Josephson array at offset charge 1/2 on the Laves graph: moment bootstrap

On the infinite Laves graph (the cubic (10,3)-a net), each site has a phase θ and an integer charge n = −i∂/∂θ. A site has 3 neighbours. With ν = n − 1/2 and θ_ij = θ_i − θ_j,
H = ½ Σ ν_i² − (1/3) Σ_⟨ij⟩ cos θ_ij.
Bound the ground-state energy per site, e.

Bounds and proved ranges are rounded outwards (lower ends down, upper ends up). Gaps come from the rounded bounds.

A first lower bound is an uncertainty relation. Let C + iS = (1/3) Σ_j exp i(θ − θ_j) around a site, so that C² + S² ≤ 1. For A = ν − i(0.6)S, A†A ≥ 0 reads ν² ≥ 0.6C − 0.36S². A site's energy is at least ½ν² − ½C ≥ 0.18C² − 0.2C − 0.18, so e ≥ −53/225. Using instead ν² ≥ 1/4 and C ≤ 1 gives −3/8.

Trial states give the upper bounds −0.0653 from a mean-field product with ⟨n⟩ = 0.50 and |⟨exp iθ⟩| = 0.70; −0.0740 from a product of clusters of 4 sites.

The bootstrap works with the moments of a large periodic lattice's ground state, which stays a ground state when averaged over the space group, complex conjugation, the global phase and (θ, ν) → (−θ, −ν). Let 1 be a neighbour of site 0, with a prime for another such neighbour, and average over the choices. Products are Weyl-ordered. Then
e = ½⟨ν²⟩ − ½⟨cos(θ₀ − θ₁)⟩.
Minimizing this under constraints that the ground state obeys gives a lower bound. For any operators O, the matrix ⟨O†O′⟩ is positive (positivity), and ⟨[H, O]⟩ = 0 (stationarity). As no O can lower the energy, the matrix G(O, O′) = ½⟨O†[H, O′] + O′†[H, O]⟩ is positive too (stability). For example,
⟨[H, ν₀ exp i(θ₀ − θ₁)]⟩ = −1/6 − (1/3)⟨cos(θ₁ − θ₁′)⟩ − ⟨ν₀ν₁ cos(θ₀ − θ₁)⟩ + ⟨ν₀² cos(θ₀ − θ₁)⟩ + (1/6)⟨cos(2θ₀ − 2θ₁)⟩ + (1/3)⟨cos(2θ₀ − θ₁ − θ₁′)⟩ = 0
G(ν, ν) = ½⟨cos(θ₀ − θ₁)⟩
G(exp(iθ), exp(iθ)) = 1/2
G(ν exp(iθ), ν exp(iθ)) = 1/8 + (3/2)⟨ν²⟩ + ½⟨cos(θ₀ − θ₁)⟩
G(exp(iθ), ν exp(iθ)) = 1/4 + ⟨ν²⟩

The first rung is positivity for the operators 1, ν₀, and ν_j and exp ±iθ_0j for the 3 neighbours j of site 0. Later rungs add stationarity and stability, which grow with the moments in use, and these groups of operators (not counting any that the first rung has):
phases (22 operators): exp iθ within three steps
far (54 operators): ν and exp iθ_ij on bonds with an end within two steps
two-step (18 operators): exp iθ_ik for two-step paths ijk that contain site 0
doubles (36 operators): exp 2iθ_ij on bonds with an end within one step, and exp ±i(θ_ji + θ_jk) for paths ijk that contain site 0
kicks (56 operators): exp iθ_i times 1, ν_i, ν_j or exp iθ_ij on the same bonds
currents (36 operators): ν_i exp ±iθ_ij there
integers: ⟨O†N(N − 1)O′⟩ is positive for phase factors O, as N = n₀ or n₀ + n_j is a whole number
Each dual certificate is checked in interval arithmetic. Its residual is controlled by a priori bounds from ⟨ν²⟩ ≤ 1.3, which holds because e is at most the energy of n = 0.

Each row keeps the earlier constraints. Where there was a choice, the first column shows the gap that each candidate would leave, and the best was taken. Gaps to −0.0740 are relative to the best trial state's gain over the state n = 0, which is 1/8 + 0.0740 = 0.1990.
gap if added | added | moments | largest matrix | e ≥ | gap | seconds (other candidates excluded)
– | first rung | 7 | 11 | −0.1950 | 61% | 0.02
phases 61%, far 53%, two-step 50%, doubles 41%, kicks 31%, currents 33%, integers 59%, stationarity 61%, stability 61% | kicks | 84 | 56 | −0.1351 | 31% | 0.07
phases 30%, far 30%, two-step 31%, doubles 31%, currents 30%, integers 27%, stationarity 30%, stability 30% | integers | 134 | 56 | −0.1283 | 27% | 0.08
phases 27%, far 27%, two-step 27%, doubles 27%, currents 20%, stationarity 24%, stability 24% | currents | 171 | 56 | −0.1135 | 20% | 0.1
phases 19%, far 20%, two-step 19%, doubles 19%, stationarity 19%, stability 19% | two-step | 281 | 65 | −0.1113 | 19% | 0.2
phases 18%, far 18%, doubles 18%, stationarity 18%, stability 19% | doubles | 345 | 101 | −0.1089 | 18% | 0.4
phases 17%, far 17%, stationarity 17%, stability 17% | far | 650 | 155 | −0.1070 | 17% | 1
phases 16%, stationarity 16%, stability 15% | stability | 1467 | 155 | −0.1048 | 15% | 11
phases 15%, stationarity 15% | stationarity | 1467 | 155 | −0.1036 | 15% | 10
– | phases | 1578 | 155 | −0.1036 | 15% | 10
The last rung has 113 stationarity equations. Its gap is 20% without integers, 19% without currents, 17% without doubles, 16% without far, 16% without two-step, 16% without stability and still 15% without any one of stationarity, kicks or phases.

Some optimal moments of the first and last rungs follow. They are uncertified, and quantities at an optimum use their unrounded values. Extremizing a moment on the last rung, with the energy held below the best trial state's, proves a range for it. A dash marks a first-rung moment that isn't in e, or a range that wasn't calculated.
moment | first rung | last rung | proved range
⟨ν²⟩ | 0.19 | 0.34 | 0.29 to 0.45
⟨cos(θ₀ − θ₁)⟩ | 0.58 | 0.55 | 0.44 to 0.60
⟨ν₀ν₁⟩ | – | −0.07 | −0.14 to 0.03
⟨cos(2θ₀ − 2θ₁)⟩ | – | 0.083 | –
At the last optimum, G(exp(iθ), ν exp(iθ))² ≤ G(exp(iθ), exp(iθ)) G(ν exp(iθ), ν exp(iθ)) reads 0.592² ≤ 0.500 × 0.914. In all, −0.1036 ≤ e ≤ −0.0740.

With kicks, integers, currents, two-step and doubles added, at other Josephson couplings:
factor | e ≥ | trial state's e | ⟨ν²⟩
1/4 | 0.077 | 0.088 | 0.249 to 0.304
1/2 | 0.021 | 0.041 | 0.24 to 0.38
2 | −0.420 | −0.354 | 0.29 to 0.86
4 | −1.143 | −1.079 | 0.48 to 1.20